Where Temple's bound loses for ¹Σ⁺, ³Σ⁺ and ³Π in BLiH⁷⁺ (line with spacings R and 3R/2, R = 0.8 bohr)

Two electrons move in the continuum around fixed nuclei: Li, B and H lie on a line in that order, with spacings R and 3R/2, where R = 0.8. In atomic units Ĥ = h₁ + h₂ + 1/r₁₂, with h = −∇²/2 − 3/r_Li − 5/r_B − 1/r_H. Energies omit the nuclear repulsion, 15/0.8 + 5/1.2 + 3/2 ≈ 24.417. The point group is C∞v, of whose rotations about the z axis only multiples of 45° are used to sort the states. In each of the sectors ¹Σ⁺ (totally symmetric), ³Σ⁺ and ³Π (transforming like x), the levels are E₀ ≤ E₁ ≤ …, with each multiplet counted once. How is a trial function's residual spread over kinetic energy, and what does weighting it gain?

Bounds are rounded outwards (lower ones and ρ down, upper ones up), and gaps and percentages come from the printed numbers. Gaps, w and w·m are rounded up, and shares of ‖r‖² down.

Certified lower bounds on the levels of h include −17.188 (1σ), −10.500 (2σ), −6.858 (1π), −6.410 (3σ), −4.963 (4σ), −4.302 (2π) and −3.526 (3π). Their sums bound the levels of Ĥ, as the repulsion is positive. Bazley's projection, 1/r₁₂ ≥ (Q r₁₂ Q)⁻¹ with Q spanned by the pairs of 37 orbitals, restores part of it:

sector | some low configurations without repulsion | Bazley's E₀ ≥ | Bazley's E₁ ≥
¹Σ⁺ | (1σ)² −34.376, 1σ 2σ −27.688, 1σ 3σ −23.598 | −31.747 | −26.164
³Σ⁺ | 1σ 2σ −27.688, 1σ 3σ −23.598, 1σ 4σ −22.151 | −26.455 | −22.555
³Π | 1σ 1π −24.046, 1σ 2π −21.490, 1σ 3π −20.714 | −22.833 | −20.665

For a normalized ψ of K symmetrized correlated Gaussians, λ = ⟨Ĥ⟩ is an upper bound and r = (Ĥ − λ)ψ is the residual. If λ < ρ ≤ E₁, then (Ĥ − E₀)(Ĥ − ρ) ≥ 0, which gives Temple's E₀ ≥ λ − ‖r‖²/(ρ − λ). Even with half its kinetic energy, h is certified to stay above −32. So with T the electrons' kinetic energy and any s > 0, Ĥ + c ≥ (T + s)/2 for c = 64 + s/2. Dividing the product by Ĥ + c discounts the residual's short wavelengths, and gives the weighted bound E₀ ≥ λ − μ(ρ + c)/(ρ − λ) for a certified μ ≥ 2⟨r|(T + s)⁻¹|r⟩. Both norms are rounded up far enough to cover the rounding of λ.

Both norms come from m(t) = ⟨r|exp(−tT)|r⟩, in which kinetic energies above about 1/t are damped: ‖r‖² = m(0), and μ must be at least 2∫exp(−st)m(t)dt over t > 0. That integrand is convex, so trapezoids overestimate it, and any μ ≥ Σ w·m will do. The weight w is exp(−st) times the lengths of the intervals beside t, with 2/s for the unbounded one. Each sector's first table has m for several bases, and that sum for the largest, all rounded up. Its second compares some smaller bases' gaps with their error, estimated by the height δ of their λ above the best one.

¹Σ⁺ has ρ = −26.164, s = 20 and c = 74:

t | m, K = 16 | m, K = 64 | m, K = 256 | w | w·m
0 | 48.3 | 10.9 | 2.46 | 5.00×10⁻⁸ | 1.23×10⁻⁷
5×10⁻⁸ | not computed | not computed | 0.405 | 2.00×10⁻⁷ | 8.10×10⁻⁸
2×10⁻⁷ | not computed | not computed | 0.0767 | 9.50×10⁻⁷ | 7.29×10⁻⁸
1×10⁻⁶ | not computed | 2.25 | 0.0107 | 4.80×10⁻⁶ | 5.14×10⁻⁸
5×10⁻⁶ | not computed | 0.802 | 0.00358 | 1.90×10⁻⁵ | 6.81×10⁻⁸
2×10⁻⁵ | 12.2 | 0.311 | 0.00166 | 9.50×10⁻⁵ | 1.58×10⁻⁷
0.0001 | 5.81 | 0.0844 | 0.000681 | 0.000480 | 3.27×10⁻⁷
0.0005 | 2.49 | 0.0238 | 0.000240 | 0.00189 | 4.54×10⁻⁷
0.002 | 0.797 | 0.00721 | 7.63×10⁻⁵ | 0.00913 | 6.97×10⁻⁷
0.01 | 0.151 | 0.00150 | 1.34×10⁻⁵ | 0.0393 | 5.27×10⁻⁷
0.05 | 0.0233 | 0.000172 | 1.22×10⁻⁶ | 0.0516 | 6.30×10⁻⁸

The sum is at most 2.63×10⁻⁶. With μ = 2.63×10⁻⁶ and λ = −31.4785262 the gap is 2.63×10⁻⁶·47.836/5.3145262 ≤ 0.0000237, against Temple's 2.46/5.3145262 ≤ 0.463. So E₀ ∈ [−31.4785499, −31.4785262].

K | λ | δ | ‖r‖² | μ | Temple gap/δ | weighted gap/δ
4 | −31.211 | 0.268 | 201 | 0.452 | 149 | 16
8 | −31.418 | 0.0605 | 104 | 0.118 | 327 | 18
16 | −31.467 | 0.0115 | 48.3 | 0.0241 | 792 | 19
32 | −31.4772 | 0.00133 | 25.3 | 0.00298 | 3580 | 20
64 | −31.47841 | 0.000116 | 10.9 | 0.000286 | 17681 | 22

³Σ⁺ has ρ = −22.555, s = 20 and c = 74:

t | m, K = 16 | m, K = 64 | m, K = 256 | w | w·m
0 | 69.2 | 9.85 | 2.36 | 2.00×10⁻⁷ | 4.72×10⁻⁷
2×10⁻⁷ | not computed | not computed | 0.196 | 1.00×10⁻⁶ | 1.96×10⁻⁷
1×10⁻⁶ | not computed | not computed | 0.0415 | 4.80×10⁻⁶ | 2.00×10⁻⁷
5×10⁻⁶ | not computed | 1.22 | 0.0112 | 1.90×10⁻⁵ | 2.13×10⁻⁷
2×10⁻⁵ | 33.9 | 0.492 | 0.00433 | 9.50×10⁻⁵ | 4.12×10⁻⁷
0.0001 | 14.3 | 0.141 | 0.00163 | 0.000480 | 7.83×10⁻⁷
0.0005 | 4.19 | 0.0415 | 0.000598 | 0.00189 | 1.14×10⁻⁶
0.002 | 1.20 | 0.0138 | 0.000219 | 0.00913 | 2.00×10⁻⁶
0.01 | 0.253 | 0.00339 | 4.31×10⁻⁵ | 0.0393 | 1.70×10⁻⁶
0.05 | 0.0331 | 0.000394 | 5.18×10⁻⁶ | 0.0516 | 2.68×10⁻⁷

The sum is at most 7.39×10⁻⁶. With μ = 7.39×10⁻⁶ and λ = −26.4278669 the gap is 7.39×10⁻⁶·51.445/3.8728669 ≤ 0.0000982, against Temple's 2.36/3.8728669 ≤ 0.610. So E₀ ∈ [−26.4279651, −26.4278669].

K | λ | δ | ‖r‖² | μ | Temple gap/δ | weighted gap/δ
4 | −26.113 | 0.315 | 160 | 0.452 | 143 | 21
8 | −26.329 | 0.0989 | 106 | 0.158 | 284 | 22
16 | −26.407 | 0.0209 | 69.2 | 0.0420 | 860 | 27
32 | −26.4252 | 0.00267 | 27.6 | 0.00595 | 2671 | 30
64 | −26.42764 | 0.000227 | 9.85 | 0.000545 | 11205 | 32

³Π has ρ = −20.665, s = 20 and c = 74 (its Gaussians also reach ³Φ, which Bazley's bound puts above −19.148):

t | m, K = 16 | m, K = 64 | m, K = 256 | w | w·m
0 | 41.9 | 8.22 | 2.38 | 1.00×10⁻⁶ | 2.38×10⁻⁶
1×10⁻⁶ | not computed | not computed | 0.0965 | 5.00×10⁻⁶ | 4.83×10⁻⁷
5×10⁻⁶ | not computed | 1.07 | 0.0351 | 1.90×10⁻⁵ | 6.67×10⁻⁷
2×10⁻⁵ | 15.1 | 0.549 | 0.0141 | 9.50×10⁻⁵ | 1.34×10⁻⁶
0.0001 | 5.08 | 0.181 | 0.00566 | 0.000480 | 2.72×10⁻⁶
0.0005 | 1.88 | 0.0528 | 0.00234 | 0.00189 | 4.43×10⁻⁶
0.002 | 0.644 | 0.0182 | 0.000932 | 0.00913 | 8.51×10⁻⁶
0.01 | 0.161 | 0.00415 | 0.000250 | 0.0393 | 9.83×10⁻⁶
0.05 | 0.0291 | 0.000583 | 3.48×10⁻⁵ | 0.0516 | 1.80×10⁻⁶

The sum is at most 3.22×10⁻⁵. With μ = 3.22×10⁻⁵ and λ = −22.798985 the gap is 3.22×10⁻⁵·53.335/2.133985 ≤ 0.000805, against Temple's 2.38/2.133985 ≤ 1.12. So E₀ ∈ [−22.799790, −22.798985].

K | λ | δ | ‖r‖² | μ | Temple gap/δ | weighted gap/δ
2 | −22.210 | 0.589 | 173 | 0.839 | 190 | 49
4 | −22.590 | 0.209 | 124 | 0.274 | 308 | 36
8 | −22.743 | 0.0560 | 76.6 | 0.0919 | 658 | 42
16 | −22.787 | 0.0120 | 41.9 | 0.0220 | 1645 | 46
32 | −22.7972 | 0.00179 | 16.8 | 0.00354 | 4402 | 49

At most 2.72 m(t) of ‖r‖² can lie at kinetic energies T < 1/t, so the rest lies higher. That share is shown for the largest basis, using a lower bound on its ‖r‖². The table also gives the factors by which the error and the two norms fall as K grows, and the enclosure's width relative to the ionization energy (the ion's ground energy, from a separate trial function, less this level's upper bound: −17.182 + 31.478 = 14.296 for ¹Σ⁺, −17.182 + 26.427 = 9.245 for ³Σ⁺, −17.182 + 22.798 = 5.616 for ³Π).

sector | share of ‖r‖² | K | δ falls by | μ by | ‖r‖² by | width | seconds for the largest basis
¹Σ⁺ | 1 − 2.72·0.0767/2.44 ≥ 91% at T > 5000000 | 16 → 64 | 99 | 84 | 4.4 | 0.00017% | 47
³Σ⁺ | 1 − 2.72·0.196/2.35 ≥ 77% at T > 5000000 | 16 → 64 | 92 | 77 | 7.0 | 0.0011% | 41
³Π | 1 − 2.72·0.0965/2.36 ≥ 88% at T > 1000000 | 8 → 32 | 31 | 26 | 4.6 | 0.014% | 60